Bazley's projection for a perturbed oscillator in three dimensions

(a) A particle in three dimensions has H = −∇² + V with V = V₀ + P, V₀ = r²/4 and P = 6/r⁴ (ħ²/2m = 1). E₀ is its lowest energy. Bound E₀ from below using only matrix elements of 1/P.
(b) E₀ is its lowest energy with angular momentum ℓ = 1. The rest is as in (a).

Bounds are rounded outwards (lower ones down, upper ones up). Gaps and percentages come from the rounded numbers as printed.

(a) The ground state has no node, so work among radial states. Here ∇²ψ = ψ″ + 2ψ′/r, with weight r².

With V₀ alone the levels are eₙ = (1/2)(4n + 3), so E₀ ≥ 3/2. As P > 0, Cauchy–Schwarz gives P ≥ Σ|φᵢ⟩(M⁻¹)ᵢⱼ⟨φⱼ| over the first few eigenfunctions, with Mᵢⱼ = (φᵢ, φⱼ/P). This leaves all other levels unmoved. Here 1/P = r⁴/6. In units of ‖φ₀‖², integrals are averages over e^(−r²/2), with ⟨rⁿ⁺²⟩/⟨rⁿ⟩ = n + 3.

Start with φ₀ = e^(−r²/4):
  M₀₀ = ⟨r⁴/6⟩ = 5/2
The lowest level moves to 3/2 + 2/5 = 19/10, which is under e₁ = 7/2 and so bounds E₀.

Add φ₁ = (1 − r²/3)e^(−r²/4), of energy 7/2 and squared norm 2/3:
  M₀₁ = ⟨r⁴/6 − r⁶/18⟩ = 5/2 − 35/6 = −10/3
  M₁₁ = ⟨r⁴/6 − r⁶/9 + r⁸/54⟩ = 5/2 − 35/3 + 35/2 = 25/3
On this span the operator is diag(e) + M⁻¹diag(‖φ‖²) = [[33/14, 8/35], [12/35, 257/70]]. Its characteristic equation 700E² − 4220E + 6003 = 0 has no root below 2.3, which is under e₂ = 11/2 and so bounds E₀.

Add φ₂ = (1 − 2r²/3 + r⁴/15)e^(−r²/4), of energy 11/2 and squared norm 8/15:
  M₀₂ = ⟨r⁴/6 − r⁶/9 + r⁸/90⟩ = 5/2 − 35/3 + 21/2 = 4/3
  M₁₂ = ⟨r⁴/6 − r⁶/6 + 13r⁸/270 − r¹⁰/270⟩ = 5/2 − 35/2 + 91/2 − 77/2 = −8
  M₂₂ = ⟨r⁴/6 − 2r⁶/9 + 13r⁸/135 − 2r¹⁰/135 + r¹²/1350⟩ = 5/2 − 70/3 + 91 − 154 + 1001/10 = 244/15
On this span the operator is diag(e) + M⁻¹diag(‖φ‖²) = [[197/70, 8/15, 16/105], [4/5, 167/42, 16/105], [2/7, 4/21, 235/42]]. Its characteristic equation 29400E³ − 364140E² + 1431346E − 1764465 = 0 has no root below 2.51, which is under e₃ = 15/2 and so bounds E₀.

Upper bound. Take ψ = (r² + r⁴/4)φ with φ = e^(−3r²/8). Averaging over the normalized φ², ⟨rⁿ⁺²⟩/⟨rⁿ⟩ = 2(n + 3)/3, so ⟨r²⟩ = 2, ⟨r⁴⟩ = 20/3, ⟨r⁶⟩ = 280/9, ⟨r⁸⟩ = 560/3 and ⟨r¹⁰⟩ = 12320/9. Then
  norm = ⟨r⁸/16 + r⁶/2 + r⁴⟩ = 35/3 + 140/9 + 20/3 = 305/9
  kinetic = ⟨9r¹⁰/256 − 3r⁸/32 − 11r⁶/16 + r⁴ + 4r²⟩ = 385/8 − 35/2 − 385/18 + 20/3 + 8 = 1721/72
  potential = ⟨r¹⁰/64 + r⁸/8 + r⁶/4 + 3r⁴/8 + 3r² + 6⟩ = 385/18 + 70/3 + 70/9 + 5/2 + 6 + 6 = 67
and E₀ ≤ (1721/72 + 67)/(305/9) = 1309/488 < 2.683.

So 2.510 ≤ E₀ ≤ 2.683, a gap of 15% of the shift that P causes (1.15). Numerically (uncertified) E₀ ≈ 2.6466. On the same scale the lower bounds 1.500, 1.900, 2.300 and 2.510 miss it by 100%, 65%, 30% and 12%, and the upper by 3.2%.

(b) Writing ψ = rYf(r), with Y a spherical harmonic, makes f a radial function in 5 dimensions, with ∇²f = f″ + 4f′/r and weight r⁴.

With V₀ alone the levels are eₙ = (1/2)(4n + 5), so E₀ ≥ 5/2. Here 1/P = r⁴/6. In units of ‖φ₀‖², integrals are averages over e^(−r²/2), with ⟨rⁿ⁺²⟩/⟨rⁿ⟩ = n + 5.

Start with φ₀ = e^(−r²/4):
  M₀₀ = ⟨r⁴/6⟩ = 35/6
The lowest level moves to 5/2 + 6/35 = 187/70, which is under e₁ = 9/2 and so bounds E₀.

Add φ₁ = (1 − r²/5)e^(−r²/4), of energy 9/2 and squared norm 2/5:
  M₀₁ = ⟨r⁴/6 − r⁶/30⟩ = 35/6 − 21/2 = −14/3
  M₁₁ = ⟨r⁴/6 − r⁶/15 + r⁸/150⟩ = 35/6 − 21 + 231/10 = 119/15
On this span the operator is diag(e) + M⁻¹diag(‖φ‖²) = [[593/210, 8/105], [4/21, 193/42]]. Its characteristic equation 2940E² − 21812E + 38107 = 0 has no root below 2.81, which is under e₂ = 13/2 and so bounds E₀.

Add φ₂ = (1 − 2r²/5 + r⁴/35)e^(−r²/4), of energy 13/2 and squared norm 8/35:
  M₀₂ = ⟨r⁴/6 − r⁶/15 + r⁸/210⟩ = 35/6 − 21 + 33/2 = 4/3
  M₁₂ = ⟨r⁴/6 − r⁶/10 + 19r⁸/1050 − r¹⁰/1050⟩ = 35/6 − 63/2 + 627/10 − 429/10 = −88/15
  M₂₂ = ⟨r⁴/6 − 2r⁶/15 + 19r⁸/525 − 2r¹⁰/525 + r¹²/7350⟩ = 35/6 − 42 + 627/5 − 858/5 + 1287/14 = 1004/105
On this span the operator is diag(e) + M⁻¹diag(‖φ‖²) = [[973/330, 184/1155, 16/385], [92/231, 729/154, 16/231], [2/11, 4/33, 433/66]]. Its characteristic equation 64680E³ − 921228E² + 4157518E − 5892121 = 0 has no root below 2.91, which is under e₃ = 17/2 and so bounds E₀.

Upper bound. Take f = r²φ with φ = e^(−r²/3). Averaging over the normalized φ², ⟨rⁿ⁺²⟩/⟨rⁿ⟩ = 3(n + 5)/4, so ⟨r²⟩ = 15/4, ⟨r⁴⟩ = 315/16 and ⟨r⁶⟩ = 8505/64. Then
  norm = ⟨r⁴⟩ = 315/16
  kinetic = ⟨4r⁶/9 − 8r⁴/3 + 4r²⟩ = 945/16 − 105/2 + 15 = 345/16
  potential = ⟨r⁶/4 + 6⟩ = 8505/256 + 6 = 10041/256
and E₀ ≤ (345/16 + 10041/256)/(315/16) = 247/80 < 3.088.

So 2.910 ≤ E₀ ≤ 3.088, a gap of 32% of the shift that P causes (0.565). Numerically (uncertified) E₀ ≈ 3.0654. On the same scale the lower bounds 2.500, 2.671, 2.810 and 2.910 miss it by 100%, 70%, 45% and 28%, and the upper by 4.0%.